Anticommuting sets for the Ising model in a tilted field on a tetrahedron

Each site has a spin ½ with Pauli matrices X, Y, Z, and a string is a product of these. Enclose the lowest eigenvalue E₀ of
  (a) H = −2Z₁Z₂ − 2Z₁Z₃ − 2Z₁Z₄ − 2Z₂Z₃ − 2Z₂Z₄ − 2Z₃Z₄ − 2X₁ − 2X₂ − 2X₃ − 2X₄ − Z₁ − Z₂ − Z₃ − Z₄
  (b) H = −Z₁Z₂ − Z₁Z₃ − Z₁Z₄ − Z₂Z₃ − Z₂Z₄ − Z₃Z₄ − 5X₁ − 5X₂ − 5X₃ − 5X₄ − 2Z₁ − 2Z₂ − 2Z₃ − 2Z₄

Bounds are rounded outwards (lower ones down, upper ones up). Percentages come from the rounded numbers as printed.

(a) Giving each term its own lowest eigenvalue, E₀ ≥ −24. These terms anticommute:
  Z₁Z₂ with X₁, X₂
  Z₁Z₃ with X₁, X₃
  Z₁Z₄ with X₁, X₄
  Z₂Z₃ with X₂, X₃
  Z₂Z₄ with X₂, X₄
  Z₃Z₄ with X₃, X₄
  X₁ with Z₁
  X₂ with Z₂
  X₃ with Z₃
  X₄ with Z₄
A sum Σ aP of mutually anticommuting strings squares to Σ a², so it is at least −√(Σ a²). Splitting the terms into such groups,
  −2X₁ − 2Z₁Z₂ ≥ −√(4 + 4) = −2√2
  −2X₂ − 2Z₂Z₃ ≥ −√(4 + 4) = −2√2
  −2X₃ − 2Z₁Z₃ ≥ −√(4 + 4) = −2√2
  −2X₄ − 2Z₁Z₄ ≥ −√(4 + 4) = −2√2
  −Z₁ − Z₂ − Z₃ − Z₄ − 2Z₂Z₄ − 2Z₃Z₄ ≥ −8 (term by term)
and E₀ ≥ −8 − 8√2 ≥ −19.3138.

Putting a = ⟨P⟩ gives Σ⟨P⟩² ≤ 1 on any such set. These inequalities can be added with weights, even where the sets overlap. The weighted sets
  1 × {X₁, Z₁}
  1 × {X₂, Z₂}
  2 × {Z₁Z₂, X₁}
  1 × {X₃, Z₃}
  1 × {Z₁Z₃, X₁}
  1 × {Z₁Z₃, X₃}
  2 × {Z₂Z₃, X₂}
  1 × {X₄, Z₄}
  2 × {Z₁Z₄, X₄}
  1 × {Z₂Z₄, X₂}
  1 × {Z₂Z₄, X₄}
  2 × {Z₃Z₄, X₃}
add up to 2⟨Z₁Z₂⟩² + 2⟨Z₁Z₃⟩² + 2⟨Z₁Z₄⟩² + 2⟨Z₂Z₃⟩² + 2⟨Z₂Z₄⟩² + 2⟨Z₃Z₄⟩² + 4⟨X₁⟩² + 4⟨X₂⟩² + 4⟨X₃⟩² + 4⟨X₄⟩² + ⟨Z₁⟩² + ⟨Z₂⟩² + ⟨Z₃⟩² + ⟨Z₄⟩² ≤ 16. By Cauchy–Schwarz, with each squared coupling divided by its coefficient in that sum,
  ⟨H⟩² ≤ 16·(4/2 + 4/2 + 4/2 + 4/2 + 4/2 + 4/2 + 4/4 + 4/4 + 4/4 + 4/4 + 1 + 1 + 1 + 1) = 320,
so E₀ ≥ −8√5 ≥ −17.8886.

For an upper bound, take these blocks side by side (unnormalized, with Z = 1 on ↑):
  7|↑↑⟩ + |↑↓⟩ + |↓↑⟩ on sites 1 and 3, with ⟨X₁⟩ = ⟨X₃⟩ = 14/51, ⟨Z₁⟩ = ⟨Z₃⟩ = 49/51, ⟨Z₁Z₃⟩ = 47/51
  7|↑↑⟩ + |↑↓⟩ + |↓↑⟩ on sites 2 and 4, with ⟨X₂⟩ = ⟨X₄⟩ = 14/51, ⟨Z₂⟩ = ⟨Z₄⟩ = 49/51, ⟨Z₂Z₄⟩ = 47/51
A term's mean is the product of its parts' means in the blocks. This gives ⟨H⟩ = −2·(49/51)·(49/51) − 2·(47/51) − 2·(49/51)·(49/51) − 2·(49/51)·(49/51) − 2·(47/51) − 2·(49/51)·(49/51) − 2·(14/51) − 2·(14/51) − 2·(14/51) − 2·(14/51) − 49/51 − 49/51 − 49/51 − 49/51 ≤ −17.1103.

Hence −17.8886 ≤ E₀ ≤ −17.1103, a gap of 4.5% of the trial energy's depth below the spectrum's mean (at 0). Numerically (uncertified) E₀ ≈ −17.1483, so the lower bound has 95% of the slack. In the numerical ground state the sets have Σ⟨P⟩² ≈ 1.00, 1.00, 0.93, 1.00, 0.93, 0.93, 0.93, 1.00, 0.93, 0.93, 0.93, 0.93. Equality in the bound would need, among other things, ⟨X₁⟩ ≈ 0.45, ⟨X₂⟩ ≈ 0.45 and ⟨X₃⟩ ≈ 0.45, where that state has 0.29, 0.29 and 0.29.

(b) Term by term, E₀ ≥ −34. Grouping the terms,
  −5X₁ − 2Z₁ ≥ −√(25 + 4) = −√29
  −5X₂ − 2Z₂ ≥ −√(25 + 4) = −√29
  −5X₃ − 2Z₃ ≥ −√(25 + 4) = −√29
  −5X₄ − 2Z₄ ≥ −√(25 + 4) = −√29
  −Z₁Z₂ − Z₁Z₃ − Z₂Z₃ − Z₁Z₄ − Z₂Z₄ − Z₃Z₄ ≥ −6 (term by term)
and E₀ ≥ −6 − 4√29 ≥ −27.5407.

The weighted sets
  4 × {X₁, Z₁}
  4 × {X₂, Z₂}
  2 × {Z₁Z₂, X₁}
  4 × {X₃, Z₃}
  1 × {Z₁Z₃, X₁}
  1 × {Z₁Z₃, X₃}
  2 × {Z₂Z₃, X₂}
  4 × {X₄, Z₄}
  2 × {Z₁Z₄, X₄}
  1 × {Z₂Z₄, X₂}
  1 × {Z₂Z₄, X₄}
  2 × {Z₃Z₄, X₃}
add up to 2⟨Z₁Z₂⟩² + 2⟨Z₁Z₃⟩² + 2⟨Z₁Z₄⟩² + 2⟨Z₂Z₃⟩² + 2⟨Z₂Z₄⟩² + 2⟨Z₃Z₄⟩² + 7⟨X₁⟩² + 7⟨X₂⟩² + 7⟨X₃⟩² + 7⟨X₄⟩² + 4⟨Z₁⟩² + 4⟨Z₂⟩² + 4⟨Z₃⟩² + 4⟨Z₄⟩² ≤ 28. By Cauchy–Schwarz,
  ⟨H⟩² ≤ 28·(1/2 + 1/2 + 1/2 + 1/2 + 1/2 + 1/2 + 25/7 + 25/7 + 25/7 + 25/7 + 4/4 + 4/4 + 4/4 + 4/4) = 596,
so E₀ ≥ −2√149 ≥ −24.4132.

For an upper bound, take these blocks side by side:
  2|↑⟩ + |↓⟩ on site 1, with ⟨X₁⟩ = 4/5, ⟨Z₁⟩ = 3/5
  2|↑⟩ + |↓⟩ on site 2, with ⟨X₂⟩ = 4/5, ⟨Z₂⟩ = 3/5
  2|↑⟩ + |↓⟩ on site 3, with ⟨X₃⟩ = 4/5, ⟨Z₃⟩ = 3/5
  2|↑⟩ + |↓⟩ on site 4, with ⟨X₄⟩ = 4/5, ⟨Z₄⟩ = 3/5
This gives ⟨H⟩ = −(3/5)·(3/5) − (3/5)·(3/5) − (3/5)·(3/5) − (3/5)·(3/5) − (3/5)·(3/5) − (3/5)·(3/5) − 5·(4/5) − 5·(4/5) − 5·(4/5) − 5·(4/5) − 2·(3/5) − 2·(3/5) − 2·(3/5) − 2·(3/5) = −22.96.

Hence −24.4132 ≤ E₀ ≤ −22.96, a gap of 6.3% of the trial energy's depth below the spectrum's mean (at 0). Numerically E₀ ≈ −23.0816, so the lower bound has 92% of the slack. In the ground state the sets have Σ⟨P⟩² ≈ 0.99, 0.99, 0.80, 0.99, 0.80, 0.80, 0.80, 0.99, 0.80, 0.80, 0.80, 0.80. Equality in the bound would need, among other things, ⟨Z₁Z₂⟩ ≈ 0.57, ⟨Z₁Z₃⟩ ≈ 0.57 and ⟨Z₁Z₄⟩ ≈ 0.57, where that state has 0.39, 0.39 and 0.39.